Weighted Anderson clusters for the spin-1 Heisenberg sawtooth chain

Each cell n ∈ ℤ has spins aₙ and bₙ of length 1 (ħ = 1), and

H = Σₙ [aₙ·bₙ + bₙ·aₙ₊₁ + aₙ·aₙ₊₁].

Bound the ground-state energy per cell, e, by sharing each coupling among its copies in a finite cluster, equally and then optimally.

Gaps come from the printed, rounded bounds.

If the translates of K add up to H, then e is at least K's lowest level. All bounds are verified and rounded outwards. On the consecutive sites a₁, b₁, a₂, equal shares give

K = a₁·b₁ + b₁·a₂ + a₁·a₂.

The sectors of K begin at −3 for total spin 0 (1 multiplet), −2 for 1 (3), 0 for 2 (2) and 3 for 3 (1). So e ≥ −3.

On the consecutive sites a₁, b₁, a₂, b₂ (written a₁…b₂), equal shares give

K = (1/2) (a₁·b₁ + a₂·b₂) + b₁·a₂ + a₁·a₂.

The sectors of K begin at −2 for total spin 0 (3 multiplets), −2.823 for 1 (6), −(1 + √23)/2 ≈ −2.898 for 2 (6), −0.414 for 3 (3) and 3 for 4 (1). So e ≥ −2.898.

The lowest multiplet has ⟨a₁·b₁⟩ = 1.00 and ⟨a₂·b₂⟩ = −1.04. To first order, moving part of a positive coupling to a copy with a higher mean raises the level. Optimizing and rounding gives

K = 0.6 a₁·b₁ + 0.4 a₂·b₂ + b₁·a₂ + a₁·a₂.

The sectors of K begin at −2 for total spin 0, −2.8155 for 1, −2.698 for 2, −0.318 for 3 and 3 for 4. The lowest is a root of 25λ³ + 115λ² + 132λ + 18. So e ≥ −2.816.

Matrix-product states of bond dimension χ give e ≤ −2.222 (χ = 2), −2.279 (χ = 4), −2.337 (χ = 8) and −2.339 (χ = 16 to 48). For 8 of the 13 clusters tried, picked by their results, the table has the lower bound with equal shares, that level's total spin, and the bound with optimized shares. A gap is the distance to −2.339 as a fraction of |e| ≈ 2.339.

cluster | spins | states | equal shares | total spin | gap | optimized | gap | time
a₁b₁a₂ | 3 | 27 | −3 | 0 | 28% | −3 | 28% | 0.01 s
a₁…b₂ | 4 | 81 | −2.898 | 2 | 24% | −2.816 | 20% | 0.01 s
a₁…a₃ | 5 | 243 | −2.5 | degenerate | 6.9% | −2.469 | 5.6% | 0.05 s
a₁…b₃ | 6 | 729 | −2.723 | 1 | 16% | −2.464 | 5.3% | 0.1 s
a₁…a₄ | 7 | 2187 | −2.486 | 1 | 6.3% | −2.402 | 2.7% | 0.2 s
a₁…b₄ | 8 | 6561 | −2.590 | 1 | 11% | −2.401 | 2.7% | 2 s
a₁…a₅ | 9 | 19683 | −2.441 | 1 | 4.4% | −2.381 | 1.8% | 3 s
b₁…b₅ | 9 | 19683 | −2.644 | 0 | 13% | −2.399 | 2.6% | 4 s

So −2.381 ≤ e ≤ −2.339. The lower bound comes from the row a₁…a₅, whose shares are listed below. Optimized, a₁…a₄ already beats the −2.441 of nine spins with equal shares. The cluster b₁…b₅, which cuts a₁·b₁, a₁·a₂ on the left and b₅·a₆, a₅·a₆ on the right, leaves an optimized gap of 0.060, which is 1.4 times the 0.042 of a₁…a₅, which cuts b₀·a₁, a₀·a₁ on the left and a₅·b₅, a₅·a₆ on the right. On a₁…a₄ optimizing gains 0.084. With the rest kept equal, reweighting aₙ·bₙ alone recovers 6% of the unrounded gain; bₙ·aₙ₊₁ alone, 6%; aₙ·aₙ₊₁ alone, 40% (separate gains need not add up).

On a₁…a₅, the rounded shares below, listed from left to right, prove e ≥ −2.381. At the optimum, some state of the lowest level gives all copies of a term one mean. The means are uncertified.

term | copies' means at equal shares | new shares | common mean at the optimum | trial state
aₙ·bₙ | −1.00, −0.74, −1.27, −0.87 | 0.09, 0.33, 0.4, 0.18 | −1.041 | −1.086
bₙ·aₙ₊₁ | −0.87, −1.27, −0.74, −1.00 | 0.18, 0.4, 0.33, 0.09 | −1.042 | −1.086
aₙ·aₙ₊₁ | −0.87, −0.13, −0.13, −0.87 | 0.13, 0.37, 0.37, 0.13 | −0.297 | −0.167

Periodic rings have the uncertified energies per cell −2.3387 for 3 cells (above [−2.381, −2.339]), −2.3464 for 4 (inside) and −2.3385 for 5 (above).

With coupling J on aₙ·aₙ₊₁, the cluster a₁…b₂ has these rounded best shares. The upper bounds use χ ≤ 16.

J | equal-share bound | shares of aₙ·bₙ | e ≥ | e ≤
0.25 | −2.75 | 0.5, 0.5 | −2.75 | −2.623
0.5 | −2.569 | 1, 0 | −2.5 | −2.469
1.5 | −3.677 | 0.75, 0.25 | −3.356 | −2.620
2 | −4.533 | 1, 0 | −4 | −3.118